Anticommutation bounds for the Γ model on a trivalent cage of 1 triangle, 4 quadrilaterals, 2 pentagons, 1 hexagon and 1 heptagon

With Pauli matrices X, Y, Z on 14 sites, H is the sum of
−YᵢZⱼ − ZᵢYⱼ on i–j = 1–6, 2–3, 4–5, 7–10, 8–9, 11–14, 12–13
−XᵢZⱼ − ZᵢXⱼ on i–j = 1–2, 3–4, 5–6, 7–8, 9–12, 10–11, 13–14
−XᵢYⱼ − YᵢXⱼ on i–j = 1–3, 2–14, 4–13, 5–8, 6–7, 9–10, 11–12
Bound its lowest eigenvalue E₀.

Bounds, including those on the stars' eigenvalues, are rounded outwards (lower ones down, upper ones up). Percentages come from the printed bounds.

The 42 terms alone give E₀ ≥ −42×1 = −42. If strings P anticommute in pairs, (Σ cP)² = Σ c². Split H into such groups, and add up their minima:
  −Y₁Z₆ − Z₅X₆ − Y₆X₇ ≥ −√3
  −Z₁Y₆ − X₁Z₂ − Y₁X₃ ≥ −√3
  −Y₂Z₃ − X₃Z₄ − X₁Y₃ ≥ −√3
  −Z₂Y₃ − Z₁X₂ − Y₂X₁₄ ≥ −√3
  −Y₄Z₅ − X₅Z₆ − Y₅X₈ ≥ −√3
  −Z₄Y₅ − Z₃X₄ − Y₄X₁₃ ≥ −√3
  −Y₇Z₁₀ − X₁₀Z₁₁ − X₉Y₁₀ ≥ −√3
  −Z₇Y₁₀ − X₇Z₈ − X₆Y₇ ≥ −√3
  −Y₈Z₉ − X₉Z₁₂ − Y₉X₁₀ ≥ −√3
  −Z₈Y₉ − Z₇X₈ − X₅Y₈ ≥ −√3
  −Y₁₁Z₁₄ − Z₁₃X₁₄ − X₂Y₁₄ ≥ −√3
  −Z₁₁Y₁₄ − Z₁₀X₁₁ − Y₁₁X₁₂ ≥ −√3
  −Y₁₂Z₁₃ − X₁₃Z₁₄ − X₄Y₁₃ ≥ −√3
  −Z₁₂Y₁₃ − Z₉X₁₂ − X₁₁Y₁₂ ≥ −√3
So E₀ ≥ −14×√3 ≥ −24.249.

Or split H into stars, each with half of each of one site's bonds. Their lowest eigenvalues are at least −1.708 for {1…14}, so E₀ ≥ −23.912.

From above, take a stabilizer state with X₁Z₂ = Z₁X₂ = X₃Z₄ = Z₃X₄ = X₅Z₆ = Z₅X₆ = X₇Z₈ = Z₇X₈ = X₉Z₁₂ = Z₉X₁₂ = X₁₀Z₁₁ = Z₁₀X₁₁ = X₁₃Z₁₄ = Z₁₃X₁₄ = +1. The other 28 terms average 0, as each anticommutes with one of these (Y₁Z₆ with X₁Z₂, Z₁Y₆ with X₁Z₂, Y₂Z₃ with X₁Z₂, Z₂Y₃ with Z₁X₂, Y₄Z₅ with X₃Z₄, Z₄Y₅ with Z₃X₄, Y₇Z₁₀ with X₇Z₈, Z₇Y₁₀ with X₇Z₈, …). So E₀ ≤ −14×1 = −14.

A Lanczos vector on 16,384 states certifies E₀ ≤ −20.89997. Relative to that upper bound, the groups are 16% off, the stars 14% and the stabilizer state 33%. A moment bound minimizes ⟨H⟩ requiring only ⟨O†O⟩ ≥ 0, for O in the span of 1 and:
  the 42 single Paulis (819 moments after symmetry, 0.2 s): E₀ ≥ −41.073, 96.5% off
  the 42 terms, knowing only which anticommute (Lovász): E₀ ≥ −24.249, 16% off
  the terms, with their true products (774 moments, 0.2 s): E₀ ≥ −24.190, 16% off

Uncertified means of each type of term:
term | Lovász | last relaxation | a ground state
YZ | 0.577 | 0.568 | 0.524
ZY | 0.577 | 0.583 | 0.543
XZ | 0.577 | 0.583 | 0.500
ZX | 0.577 | 0.569 | 0.483
XY | 0.577 | 0.583 | 0.478
YX | 0.577 | 0.568 | 0.458